Saturation field of competing exchange on the pendant-spin Cairo pentagonal lattice, J = (0.4, 0.6, 1, −1)

Spins 1/2 sit on the infinite Cairo pentagonal lattice with one extra site hanging from every site. Its 2D cell has twelve sites (A1, A2, B1 to B4, C1, C2, D1 to D4), and B3(1,0) is B3 shifted by (1,0) cells. Each cell's 16 bonds form four symmetry classes:
class 1, J₁ = 0.4: A1–B1, A1–B2, A1–B3(1,0), A1–B4, A2–B1(0,1), A2–B2(−1,1), A2–B3, A2–B4 (making a connected net)
class 2, J₂ = 0.6: B1–B3, B2–B4(0,−1) (making dimers)
class 3, J₃ = 1: A1–C1, A2–C2 (to the pendant sites, making dimers)
class 4, J₄ = −1: B1–D3, B2–D4, B3–D1, B4–D2 (to the pendant sites, making dimers)
H = Σ J Sᵢ·Sⱼ − h Σ Sᶻᵢ counts each bond once, with ħ = 1. Bound h*, the least h at which the fully polarized state is a ground state.

Bounds are rounded outwards (lower ones down, upper ones up). Gaps come from the printed bounds.

Let p₁, p₂, p₃, p₄ average the singlet projector Π = 1/4 − S·S by class, and n average ν = 1/2 − Sᶻ. A cell's energy exceeds the polarized state's by −3.2 p₁ − 1.2 p₂ − 2p₃ + 4p₄ + 12hn. Since 0 ≤ Πᵢⱼ ≤ νᵢ + νⱼ, and the antiferromagnetic couplings sum to 2.6 at A1, 1.4 at B1, 1 at C1 and 0 at D1, h* ≤ 2.6.

Give a magnon, or one flipped spin, the amplitudes u = 12, 12, −3, −3, −3, −3, −5, −5, −1, −1, −1, −1 on A1, A2, B1, B2, B3, B4, C1, C2, D1, D2, D3, D4 in every cell. A bond's Π is then (Δu)²/2, and by class Σ(Δu)² is 8 × 15² = 1800, 0, 2 × 17² = 578 and 4 × 2² = 16. So h* ≥ (0.4 × 1800 + 578 − 16)/(2 × 378) = 641/378 > 1.695.

This optimized state lies below the polarized one for h under its entry, by interval arithmetic.
state | h* ≥
one magnon, with Bloch phases (0°, 0°) per cell | 1.698
A search for compact bound states of two, three or four magnons found none that beats one magnon.

Spread the coefficients of −3.2 p₁ − 1.2 p₂ − 2p₃ + 4p₄ + 12hn over a cluster to make an operator W, perhaps with added terms whose weights cancel over equivalent places. If W ≥ 0, then summing its symmetry copies shows that no state lies below the polarized one, so h* ≤ h. Here are three of 38 clusters tried with tuned weights, each the best trade-off of bound and simplicity in its size range:
I, a class-1 bond with three of its seven neighbours: A1, B1, C1, D3, B3
II, a pentagon with four of its twelve neighbours: A1, B1, B3, A2, B4, D1, D3, C1, C2
III, a pentagon with seven of its twelve neighbours: A1, B1, B3, A2, B4, D2, D1, D3, C1, C2, A1(−1,0), A2(0,−1)
The table has the best h at which a search by Newton's method certified each, to 0.001, with the number of free weights in brackets.
cluster | sites | equal weights | tuned weights | added pair terms | added three-site terms | gap relative to 1.698 | seconds
I | 5 | 1.897 | 1.773 (1) | none free | none free | 4.4% | 0.3
II | 9 | 1.763 | 1.705 (2) | 1.705 (6) | 1.705 (10) | 0.41% | 1
III | 12 | 2.454 | 1.705 (6) | 1.699 (30) | not run | 0.059% | 4

At h = 1.71, number the sites of II from 1 to 9 and share out these weights evenly:
Π, class 1, total −3.2: −1.6 over 1–2, 3–4; −1.6 over 1–5, 4–5
Π, class 2, total −1.2: −1.2 over 2–3
Π, class 3, total −2: −2 over 1–8, 4–9
Π, class 4, total 4: 4 over 2–7, 3–6
ν, A sites, total 3.42: 3.42 over 1, 4
ν, B sites, total 6.84: 3.3 over 2, 3; 3.54 over 5
ν, C sites, total 3.42: 3.42 over 8, 9
ν, D sites, total 6.84: 6.84 over 6, 7
With 1 to 6 flipped spins, W's lowest levels are 0.0060, 0.055, 1.5, 3.9, 6.4, 9.4, and no other sector of flipped spins goes below the least of them. Interval Cholesky factorization proves W ≥ 0.0060 outside the polarized state, where it vanishes, so h* ≤ 1.71. The table's 1.705 comes from a separate certificate at that h, with the weights tuned to seven decimals.

The best upper bound is the table's entry for III with added pair terms, whose certificate isn't printed. So 1.698 ≤ h* ≤ 1.699. The two sides are only 0.001 apart.